The magnetization curve of the spin-(1, ½, ½) Heisenberg comb with two-spin teeth

Each cell n ∈ ℤ has spins aₙ, bₙ and cₙ of lengths 1, ½ and ½ (ħ = 1), and

H = H₀ − h Sᶻ_total, with H₀ = Σₙ [aₙ·aₙ₊₁ + aₙ·bₙ + bₙ·cₙ].

Bound M, the ground state's Sᶻ per cell, for h ≥ 0.

Bounds on energies, M and h are rounded outwards (lower ones down, upper ones up). Widths come from the printed bounds.

Let e(h) be the ground-state energy per cell. At h = 3.2, the translates of

K = a₁·a₂ + a₁·b₁ + b₁·c₁ − 2 aᶻ₁ − 1.2 aᶻ₂ − 3.2 bᶻ₁ − 3.2 cᶻ₁

add up to H. The lowest sectors of K begin at −3.616 for total Sᶻ = 0 (10 states), −5.153 for 1 (8), −5.406 for 2 (4) and −4.65 for 3 (1). So e(3.2) ≥ −5.406.

Below, L ≤ e comes in the same way from clusters of up to eight spins, with the best added operator that cancels between translates. These are separate certificates, which are not printed, and L(3.2) = −5.177 improves on the bound from K. A matrix-product state with ⟨H₀⟩ ≤ ε and magnetization m (both rounded safely) gives e ≤ U = ε − hm, rounded up. Reversing all spins shows that M ≥ 0 for h > 0. A ground state at h is a trial state at h′, so (h′ − h)M ≤ U(h) − L(h′), and the best h′ on each side gives the last column. A cluster certificate proves M = 2 for h > 4.662.

h | ε | m | U | L | proved M
0 | −2.4259 | 0 | −2.4259 | −2.543 | within ±0.33
0.4 | −2.3776 | 0.2004 | −2.4577 | −2.561 | 0 to 0.57
0.8 | −2.2175 | 0.4699 | −2.5934 | −2.686 | 0.08 to 0.79
1.2 | −2.0153 | 0.6723 | −2.822 | −2.91 | 0.34 to 1.00
1.6 | −1.7036 | 0.8948 | −3.1352 | −3.22 | 0.56 to 1.21
2 | −1.3552 | 1.0893 | −3.5338 | −3.618 | 0.78 to 1.37
2.4 | −1.0284 | 1.2384 | −4.0005 | −4.109 | 0.97 to 1.48
2.8 | −0.6978 | 1.3657 | −4.5217 | −4.642 | 1.12 to 1.61
3.2 | −0.3374 | 1.4859 | −5.0922 | −5.177 | 1.22 to 1.71
3.6 | 0.055 | 1.6013 | −5.7096 | −5.804 | 1.33 to 1.79
4 | 0.4706 | 1.7107 | −6.3722 | −6.471 | 1.49 to 1.85
4.4 | 0.9624 | 1.8276 | −7.079 | −7.138 | 1.59 to 1.93
4.8 | 1.75 | 2 | −7.85 | −7.85 | 2

The trial magnetization rises at every step of this grid until it saturates.

At h = 2.4, the rows 1.6 and 3.2 give (−3.22 + 4.0005)/0.8 ≤ M ≤ (−4.0005 + 5.177)/0.8. That interval depends on the cluster (a run of sites in the order a₁, b₁, c₁, a₂, …) as follows. The row a₁…a₂ beats the −5.406 of K on the same cluster, because K has only simple weights and no other added operator.

best of up to three clusters of each length, by the sum of both L | L(1.6) | L(3.2) | M(2.4) | width, as a part of saturation | time
a₁…a₂ | −3.634 | −5.405 | 0.45 to 1.76 | 66% | 0.08 s
a₁…b₂ | −3.563 | −5.381 | 0.54 to 1.73 | 60% | 0.1 s
a₁…c₂ | −3.559 | −5.381 | 0.55 to 1.73 | 59% | 0.1 s
a₁…a₃ | −3.226 | −5.18 | 0.96 to 1.48 | 26% | 0.7 s
first table (up to 8 spins) | −3.22 | −5.177 | 0.97 to 1.48 | 26% | 5 s

The rounded table can't prove an exactly flat plateau, but it limits how wide one can be. A state of magnetization M has ⟨H₀⟩ ≥ L + hM for every row of the first table. To be a ground state it must lie at or below every trial energy, which is possible only between the fields listed here for chosen values of M.

M | ⟨H₀⟩ ≥ | lowest h | highest h
0 | −2.543 | 0 | (−2.2175 + 2.543)/0.4699 ≤ 0.70
1 | −1.618 | (−1.618 + 2.0153)/(1 − 0.6723) ≥ 1.21 | (−1.0284 + 1.618)/(1.2384 − 1) ≤ 2.48